The lowest band of a two-dimensional electron in a reversing magnetic field

H = −∂²/∂x² + (−i∂/∂y − A(x))² acts in the continuum plane. The field B = A′ is −2 for x < 0, −1 for 0 < x < 0.5, 0 for 0.5 < x < 2.5 and 1 for x > 2.5, and A(0) = 0. Enclose E, the bottom of the spectrum.

Bounds are rounded outwards (lower ones down, upper ones up), and the least values of G and the parabolas' minima are rounded down. Gaps come from the printed numbers.

Here A = −2x, −x, −0.5 and x − 3 in turn. For ψ = e^(iky)f(x), the potential for f is (A − k)², with lowest level E(k). The commutator of the two velocities gives H ≥ −B ≥ −1. Dropping the field altogether gives 0.

From above, take f = 4 + 3x − x² on −1 < x < 4, and 0 elsewhere.
x | ∫f² | ∫f′² | ∫Af² | ∫A²f²
−1 to 0 | 181/30 | 49/3 | 97/30 | 284/105
0 to 0.5 | 2629/240 | 19/6 | −5723/1920 | 13889/13440
0.5 to 2.5 | 8423/120 | 8/3 | −8423/240 | 8423/480
2.5 to 4 | 1359/80 | 39/2 | −873/640 | 7659/4480
The best k is ⟨A⟩ ≈ −0.3476, with energy 0.4000 + 0.2208 − 0.1208, so E ≤ 0.500.

At k = −0.3, for any continuous F, expanding ∫(f′ + Ff)² ≥ 0 bounds E(k) by the least of G = F′ − F² + (A + 0.3)².
x | F | G | least
below 0 | −0.94 + 1.4x | 0.6064 + 1.432x + 2.04x² | 0.355
0 to 0.25 | −0.94 + 1.16x | 0.3664 + 1.5808x − 0.3456x² | 0.366
0.25 to 0.5 | −0.84 + 0.76x | 0.1444 + 0.6768x + 0.4224x² | 0.340
0.5 to 0.75 | −0.72 + 0.52x | 0.0416 + 0.7488x − 0.2704x² | 0.348
0.75 to 1 | −0.66 + 0.44x | 0.0444 + 0.5808x − 0.1936x² | 0.371
1 to 1.25 | −0.58 + 0.36x | 0.0636 + 0.4176x − 0.1296x² | 0.351
1.25 to 1.5 | −0.53 + 0.32x | 0.0791 + 0.3392x − 0.1024x² | 0.343
1.5 to 1.75 | −0.53 + 0.32x | 0.0791 + 0.3392x − 0.1024x² | 0.357
1.75 to 2 | −0.53 + 0.32x | 0.0791 + 0.3392x − 0.1024x² | 0.347
2 to 2.25 | −0.61 + 0.36x | 0.0279 + 0.4392x − 0.1296x² | 0.360
2.25 to 2.5 | −0.7 + 0.4x | −0.05 + 0.56x − 0.16x² | 0.350
2.5 to 2.75 | −1.1 + 0.56x | 6.64 − 4.168x + 0.6864x² | 0.368
2.75 to 3 | −1.21 + 0.6x | 6.4259 − 3.948x + 0.64x² | 0.341
3 to 3.25 | −1.33 + 0.64x | 6.1611 − 3.6976x + 0.5904x² | 0.371
3.25 to 3.5 | −1.2 + 0.6x | 6.45 − 3.96x + 0.64x² | 0.340
above 3.5 | −2.25 + 0.9x | 3.1275 − 1.35x + 0.19x² | 0.729
So E(−0.3) ≥ 0.340, against an uncertified estimate of 0.405.

Outside −4.5 ≤ k ≤ 4, |A − k| ≥ 4 for 0 ≤ x ≤ 2.5. Any zero of A − k then has 2.5 magnetic lengths of uniform field on each side. Cut out with Neumann ends, that oscillator starts above 0.98|B|, and the potential is higher everywhere else, so E(k) ≥ 0.98. In between, E(k) − k² is a minimum of functions linear in k, so it's concave and lies above its chords. Fine step potentials bound E(k) at each node:
k | E(k) ≥ | parabola below E back to the last node (rounded) | its minimum
−4.5 | 16.873 | – | –
−1 | 0.790 | k² + 0.9049k + 0.6949 | 0.790 at −1
−0.4 | 0.407 | k² + 0.7617k + 0.5517 | 0.407 at −0.4
−0.3 | 0.405 | k² + 0.6800k + 0.5190 | 0.403 at −0.34
0 | 0.490 | k² + 0.5833k + 0.4900 | 0.404 at −0.29
1 | 0.973 | k² − 0.5170k + 0.4900 | 0.423 at 0.26
2.5 | 0.999 | k² − 3.4827k + 3.4557 | 0.423 at 1.74
4 | 0.999 | k² − 6.5000k + 10.9990 | 0.436 at 3.25
The weakest stretch, −0.4 to −0.3, gives E ≥ 0.403.

Finite elements at k = −0.335 give E ≤ 0.404379. Adding nodes where the bound is weakest, with each E(k) bounded to five places:
nodes | weakest k | lower | gap/max abs(B) | seconds
2 | 0.68 | −10 | 5.2 | 1
4 | −0.30 | −0.8 | 0.60 | 2
7 | −0.37 | 0.3997 | 0.0023 | 2
10 | −0.34 | 0.404349 | 1.5e-5 | 3
With 10 nodes, the parabolas stay above the unrounded upper bound outside [−0.4, −0.33], so any minimizing k lies there.

At k = −0.335, ⟨x⟩ ≈ 1.67, ⟨(A − k)²⟩ ≈ 0.121 and E″ ≈ 1.6, and the regions hold 0.03756, 0.08169, 0.67526 and 0.20549 of the state (uncertified). The band dips at least 0.595 below the bulk Landau level 1.